The first gap of a non-separable two-dimensional optical lattice, without searching the zone

An atom in the infinite continuum has H = −(∂x² + ∂y²) + V, of period 2π in each coordinate, with

V = −0.6 C₁ − C₂ − 0.3 C₃ + 0.1 C₄ + 0.2 C₅
C₁ = cos x
C₂ = cos y
C₃ = cos 2x
C₄ = cos x cos y
C₅ = cos 3x cos y

All quantities are dimensionless, and Eₙ(k) is the nth Bloch level. Bound Δ = min E₂(k) − max E₁(k).

Bounds are rounded outwards (lower ones down, upper ones up). Percentages and bounds on Δ come from the printed numbers.

First compare with separable potentials. For factors in [−1, 1], a product falls short of 1 by at most the sum of their shortfalls, and is at most the mean of their squares. Both bounds are exact at the origin:

−1 + cos x + cos y ≤ C₄ ≤ 1/2 + (1/4) cos 2x + (1/4) cos 2y
−1 + cos 3x + cos y ≤ C₅ ≤ 1/2 + (1/4) cos 6x + (1/4) cos 2y
V ≥ V₋ = −0.3 − 0.5 cos x − 0.3 cos 2x + 0.2 cos 3x − 0.7 cos y
V ≤ V₊ = 0.15 − 0.6 cos x − 0.275 cos 2x + 0.05 cos 6x − cos y + 0.075 cos 2y

Their bands are sums of one-dimensional bands, whose edges are periodic or antiperiodic levels. Leaving out the constants:

axis | V₋: band 1 starts above | V₋: band 2 starts above | V₊: band 1 ends below
x | −0.144 | 0.481 | −0.136
y | −0.208 | 0.527 | −0.333

So E₁ ≤ 0.15 − 0.136 − 0.333 = −0.319 and, exciting along x, E₂ ≥ −0.3 + 0.481 − 0.208 = −0.027. That proves Δ ≥ 0.292.

Next put walls at x, y = ±π. Every Bloch state is allowed by free (Neumann) walls, and every state within hard (Dirichlet) walls obeys any Bloch condition. So at all k, E₂ is at least the second free level N₂, and E₁ at most the first hard level D₁. The box's states separate by parity. Term by term V ≥ −(0.6×1 + 1×1 + 0.3×1 + 0.1×1 + 0.2×1) = −2.2, and subdividing the cell proves V ≥ v = −1.61.

The factor cosⁿ(x/2) vanishes on the walls, and has ⟨−∂x²⟩ = n²/(8n − 4) and ⟨cos hx⟩ = n!²/[(n − h)!(n + h)!]. The product with n = 2 and 2 has kinetic energy 1/3 + 1/3, and ⟨C₁⟩ = 2/3, ⟨C₂⟩ = 2/3, ⟨C₃⟩ = 1/6, ⟨C₄⟩ = 4/9 and ⟨C₅⟩ = 0. So D₁ ≤ −0.405, which with the bound from V₋ gives Δ ≥ 0.378.

N₂ is the least of the second all-even free level and the other parities' lowest ones. To see how one is bounded, take the lowest that is odd only in x.

function | kinetic energy t | mean square
f₁ = sin(x/2) | 0.25 | 1/2
f₂ = sin(x/2) cos y | 1.25 | 1/4
f₃ = sin(3x/2) | 2.25 | 1/2
f₄ = sin(3x/2) cos y | 3.25 | 1/4
f₅ = sin(x/2) cos 2y | 4.25 | 1/4
f₆ = sin(5x/2) | 6.25 | 1/2
f₇ = sin(3x/2) cos 2y | 6.25 | 1/4
f₈ = sin(5x/2) cos y | 7.25 | 1/4
f₉ = sin(5x/2) cos 2y | 10.25 | 1/4
f₁₀ = sin(7x/2) | 12.25 | 1/2
f₁₁ = sin(7x/2) cos y | 13.25 | 1/4
f₁₂ = sin(7x/2) cos 2y | 16.25 | 1/4

C₁f₁ = −(1/2) f₁ + (1/2) f₃
C₂f₁ = f₂
C₃f₁ = −(1/2) f₃ + (1/2) f₆
C₄f₁ = −(1/2) f₂ + (1/2) f₄
C₅f₁ = −(1/2) f₈ + (1/2) f₁₁
Vf₁ = 0.3 f₁ − 1.05 f₂ − 0.15 f₃ + 0.05 f₄ − 0.15 f₆ − 0.1 f₈ + 0.1 f₁₁
C₁f₂ = −(1/2) f₂ + (1/2) f₄
C₂f₂ = (1/2) f₁ + (1/2) f₅
C₃f₂ = −(1/2) f₄ + (1/2) f₈
C₄f₂ = −(1/4) f₁ + (1/4) f₃ − (1/4) f₅ + (1/4) f₇
C₅f₂ = −(1/4) f₆ − (1/4) f₉ + (1/4) f₁₀ + (1/4) f₁₂
Vf₂ = −0.525 f₁ + 0.3 f₂ + 0.025 f₃ − 0.15 f₄ − 0.525 f₅ − 0.05 f₆ + 0.025 f₇ − 0.15 f₈ − 0.05 f₉ + 0.05 f₁₀ + 0.05 f₁₂

Orthogonal to f₁ and f₂, H ≥ t + v ≥ 2.25 − 1.61 = 0.64. So E = 0.09 is a lower bound if the Schur complement of H − E on f₁ and f₂ is nonnegative. Each other function lowers that by at most the product of its couplings over t + v − E, which leaves 1/2 × [[a, b], [b, c]], with
a = 0.46 − 0.0225/0.55 − 0.00125/1.55 − 0.0225/4.55 − 0.005/5.55 − 0.005/11.55 ≥ 0.412
c = 0.73 − 0.000625/0.55 − 0.01125/1.55 − 0.1378125/2.55 − 0.0028125/4.55 − 0.01125/5.55 − 0.00125/8.55 − 0.0025/10.55 − 0.00125/14.55 ≥ 0.664
|b| = |−0.525 + 0.00375/0.55 + 0.00375/1.55 − 0.0075/4.55 − 0.0075/5.55| ≤ 0.519
As a > 0 and ac ≥ b², this level is at least 0.09. That is above the −0.027 from V₋.

In large bases of sines and cosines, Ritz's method and a Schur complement, with V ≥ −1.61 on the omitted functions, give:

walls | first function | its energy | lowest level | second level
free | 1 | 0 | [−0.544, −0.543] | [0.605, 0.606]
free | sin(y/2) | 0.75 | [0.382, 0.383] | –
free | sin(x/2) | 0.55 | [0.12221, 0.12222] | –
free | sin(x/2) sin(y/2) | 1.325 | [1.132, 1.133] | –
hard | cos(x/2) cos(y/2) | −0.275 | [−0.43949, −0.43948] | –

So N₂ ≥ 0.12221, from the sin(x/2) level, D₁ ≤ −0.43948, and Δ ≥ 0.56169. Conversely, E₂ ≤ 0.12222 at k = (1/2, 0) and E₁ ≥ −0.43949 at (1/2, 1/2), so Δ ≤ 0.56171. Reflected in the walls, a box's states are Bloch states, and here the walls lose nothing within the precision. Smaller bases, with at least one function for each level, fall short of that upper bound on Δ as follows.

kinetic energy up to | free functions | N₂ ≥ | D₁ ≤ | Δ ≥ | relative shortfall | time
1 | 6 | −0.79 | −0.27 | −0.52 | 193% | 8 ms
2.5 | 13 | 0.106 | −0.431 | 0.537 | 4.4% | 17 ms
5 | 22 | 0.1202 | −0.4353 | 0.5555 | 1.1% | 8 ms
10 | 39 | 0.12215 | −0.43926 | 0.56141 | 0.053% | 10 ms
20 | 71 | 0.12221 | −0.43947 | 0.56168 | 0.0053% | 11 ms

Moving one pair of walls to 0 and 2π gives N₂ ≥ −0.476 and D₁ ≤ 0.151 for x; N₂ ≥ −0.509 and D₁ ≤ 0.439 for y. Each of these fails to separate the bands.